A quantum dot of 24 unit cubes in three layers

Layer 1:
· · · ·
A B C ·
D E · ·
F · · ·

Layer 2:
G · · ·
H I J K
L M N O
P Q · ·

Layer 3:
· · · ·
R S T U
· V W X
· · · ·

Layers are stacked along z, with x to the right and y up the page. Bound the lowest eigenvalue λ of the continuum −∇² in the union of A to X, with ψ = 0 on its surface. How much does λ rise when one cube is removed?

Bounds, including those on each rise, are rounded outwards (lower ones down, upper ones up). Gaps and rises come from the printed bounds.

Enlarging the dot lowers λ, so the enclosing 4×4×3 box gives λ ≥ π²(1/16 + 1/16 + 1/9) ≥ 2.330. The ball of the same volume 24, with a radius just under 1.7895, lies lower too (Faber–Krahn), so λ ≥ π²/1.7895² ≥ 3.082. Along a wall-to-wall chord of length ℓ, the kinetic energy is at least π²/ℓ² per unit probability. Summed over the axis-parallel chords through a point, 1/ℓ² is 1/16 + 1/16 + 1/9 = 17/72 in H; 1/16 + 1/9 + 1/9 = 41/144 in I and M; 1/9 + 1/9 + 1/9 = 1/3 in A; 1/16 + 1/16 + 1/4 = 3/8 in L; 1/16 + 1/9 + 1/4 = 61/144 in J, S and T; 1/9 + 1/9 + 1/4 = 17/36 in B and V; and no less in C, D, E, F, G, K, N, O, P, Q, R, U, W and X. So λ ≥ 17π²/72 ≥ 2.330.

A plane section, which costs at least its own lowest level (certified separately), can replace two of the chords. Each cube then pays for its section and for the chord normal to it.

normal | sections and their lower bounds | a cheapest cube | λ ≥
x | BEIMQSV 3.26; ADFGHLPR 3.35; CJNTW 4.69; KOUX 4.93 | I: 3.26 + π²/16 | 3.87
y | ABCHIJKRSTU 1.94; DELMNOVWX 3.16; FPQ 9.58; G 19.73 | H: 1.94 + π²/16 | 2.55
z | GHIJKLMNOPQ 2.49; RSTUVWX 3.49; ABCDEF 4.48 | H: 2.49 + π²/9 | 3.58

The inscribed 3×2×2 box IJKMNOSTUVWX gives λ ≤ 11π²/18 ≤ 6.032. A better trial state mixes the normalized ground states of four boxes, each extended by zero: u₁ on IJKMNOSTUVWX (3×2×2, level 6.032), u₂ on ABDEHILM (2×2×2, level 7.403), u₃ on ABCHIJRST (3×1×3, level 12.07) and u₄ on HILMPQ (2×3×1, level 13.44). Where they overlap, (∫uᵢuⱼ, ∫∇uᵢ·∇uⱼ) is (0.0593, −0.207) for u₁u₂; (0.296, 1.09) for u₁u₃; (0.0907, 0.00696) for u₁u₄; (0.394, 1.84) for u₂u₃; (0.486, 2.94) for u₂u₄; (0.207, 0.684) for u₃u₄. These are rounded to the safe side, and ψ = 10u₁ + 4u₂ + u₃ + u₄ has ∫ψ² ≥ 137.932 and ∫|∇ψ|² ≤ 792.1452, so λ ≤ 5.744.

Hersch's method gives each shared face its own number p, and adds p∫ψ² over that face to the energy on one side and −p∫ψ² on the other, which changes nothing in total. Each cube then separates into intervals with these Robin coefficients at their ends (∞ at walls), and λ is at least the lowest cube's level. The table gives each interval's two coefficients and its ground state, with rounded constants and coordinates measured within the cube, and adds up the exact levels, each rounded down.

cube | x ends: ground state | y | z | level ≥
A | (∞, −0.4): sin(1.26x) | (−0.2, ∞): sin(1.43(1−y)) | (∞, −0.6): sin(1.05z) | 1.59 + 2.05 + 1.10 = 4.74
B | (0.4, 1.3): cos(1.17x − 0.33) | (0, ∞): cos(πy/2) | (∞, −0.7): sin(0.921z) | 1.36 + 2.46 + 0.84 = 4.66
C | (−1.3, ∞): sinh(0.978(1−x)) | (∞, ∞): sin(πy) | (∞, −2.1): sinh(2.03z) | −0.96 + 9.86 − 4.12 = 4.78
D | (∞, −0.2): sin(1.43x) | (2.2, 0.2): sin(1.22y + 0.51) | (∞, −0.6): sin(1.05z) | 2.05 + 1.49 + 1.10 = 4.64
E | (0.2, ∞): sin(1.69(1−x)) | (∞, 0): sin(πy/2) | (∞, −1.2): sinh(0.790z) | 2.85 + 2.46 − 0.63 = 4.68
F | (∞, ∞): sin(πx) | (∞, −2.2): sinh(2.14y) | (∞, −1.2): sinh(0.790z) | 9.86 − 4.58 − 0.63 = 4.65
G | (∞, ∞): sin(πx) | (−3.8, ∞): sinh(3.80(1−y)) | (∞, ∞): sin(πz) | 9.86 − 14.42 + 9.86 = 5.30
H | (∞, −0.5): sin(1.17x) | (0.1, 3.8): sin(1.31(1−y) + 0.33) | (0.6, 1.8): cos(1.35z − 0.42) | 1.35 + 1.72 + 1.81 = 4.88
I | (0.5, 0.3): cos(0.861x − 0.53) | (0.1, ∞): sin(1.63(1−y)) | (0.7, 0.7): cos(1.12z − 0.56) | 0.74 + 2.66 + 1.25 = 4.65
J | (−0.3, 1.3): sin(0.674(1−x) + 0.48) | (0.2, ∞): sin(1.69(1−y)) | (2.1, 0.2): sin(1.21z + 0.52) | 0.45 + 2.85 + 1.46 = 4.76
K | (−1.3, ∞): sinh(0.978(1−x)) | (0.2, ∞): sin(1.69(1−y)) | (∞, 0.2): sin(1.69z) | −0.96 + 2.85 + 2.85 = 4.74
L | (∞, −0.9): sin(0.542x) | (1.5, −0.1): sin(0.914y + 0.55) | (0.6, ∞): sin(1.88(1−z)) | 0.29 + 0.83 + 3.53 = 4.65
M | (0.9, 0.8): cos(1.22x − 0.64) | (2.8, −0.1): sin(1.10y + 0.38) | (1.2, 1.2): cos(1.41z − 0.71) | 1.48 + 1.22 + 1.98 = 4.68
N | (−0.8, 1): sinh(0.751(1−x) + 0.97) | (∞, −0.2): sin(1.43y) | (∞, 0.4): sin(1.79z) | −0.57 + 2.05 + 3.20 = 4.68
O | (−1, ∞): (1−x) | (∞, −0.2): sin(1.43y) | (∞, 0.1): sin(1.63z) | 2.05 + 2.66 = 4.71
P | (∞, −0.2): sin(1.43x) | (∞, −1.5): sinh(1.29y) | (1.2, ∞): sin(2.09(1−z)) | 2.05 − 1.66 + 4.37 = 4.76
Q | (0.2, ∞): sin(1.69(1−x)) | (∞, −2.8): sinh(2.78y) | (∞, ∞): sin(πz) | 2.85 − 7.72 + 9.86 = 4.99
R | (∞, −1.6): sinh(1.43x) | (∞, ∞): sin(πy) | (−1.8, ∞): sinh(1.68(1−z)) | −2.04 + 9.86 − 2.82 = 5.00
S | (1.6, 0.1): cos(1.07x − 0.98) | (0.1, ∞): sin(1.63(1−y)) | (−0.7, ∞): sin(0.921(1−z)) | 1.15 + 2.66 + 0.84 = 4.65
T | (−0.1, 0.9): cos(0.746x + 0.13) | (−0.2, ∞): sin(1.43(1−y)) | (−0.2, ∞): sin(1.43(1−z)) | 0.55 + 2.05 + 2.05 = 4.65
U | (−0.9, ∞): sin(0.542(1−x)) | (0, ∞): cos(πy/2) | (−0.2, ∞): sin(1.43(1−z)) | 0.29 + 2.46 + 2.05 = 4.80
V | (∞, 0.3): sin(1.74x) | (∞, −0.1): sin(1.50y) | (−1.2, ∞): sinh(0.790(1−z)) | 3.03 + 2.26 − 0.63 = 4.66
W | (−0.3, 1): sin(0.568(1−x) + 0.52) | (∞, 0.2): sin(1.69y) | (−0.4, ∞): sin(1.26(1−z)) | 0.32 + 2.85 + 1.59 = 4.76
X | (−1, ∞): (1−x) | (∞, 0): sin(πy/2) | (−0.1, ∞): sin(1.50(1−z)) | 2.46 + 2.26 = 4.72

Hence λ ≥ 4.64, set by D, which beats the planes' 3.87. Subdividing tightens this. Each row below uses the optimal p on its grid for the lower bound, and Rayleigh–Ritz with piecewise triquadratic functions for the upper one. Graded parts grow as 1:3:5 from both ends.

parts per side | numbers p | functions | lower | upper | gap/upper | time
1 | 41 | 89 | 4.71 | 5.31 | 11% | 10 ms
2 equal | 452 | 1083 | 4.90 | 5.22 | 6.1% | 70 ms
4 equal | 4112 | 10391 | 5.03 | 5.19 | 3.1% | 1.1 s
4 graded | 4112 | 10391 | 5.06 | 5.18 | 2.3% | 1.2 s
6 graded | 14436 | 37139 | 5.115 | 5.169 | 1.0% | 18 s

Removing a cube can only raise λ. The same method encloses the new level, here for seven of the cubes, favouring the well-occupied ones, beside the (uncertified) probability that each held before. Rises are measured from [5.115, 5.169].

removed | probability | lower | upper | rise
I | 16% | 6.794 | 6.866 | 31% to 35%
J | 10% | 6.07 | 6.23 | 17% to 22%
L | 4.2% | 5.569 | 5.634 | 7.7% to 11%
M | 16% | 6.758 | 6.830 | 30% to 34%
N | 8.6% | 6.05 | 6.19 | 17% to 22%
V | 4.5% | 5.94 | 6.09 | 14% to 20%
W | 6.4% | 5.72 | 5.88 | 10% to 15%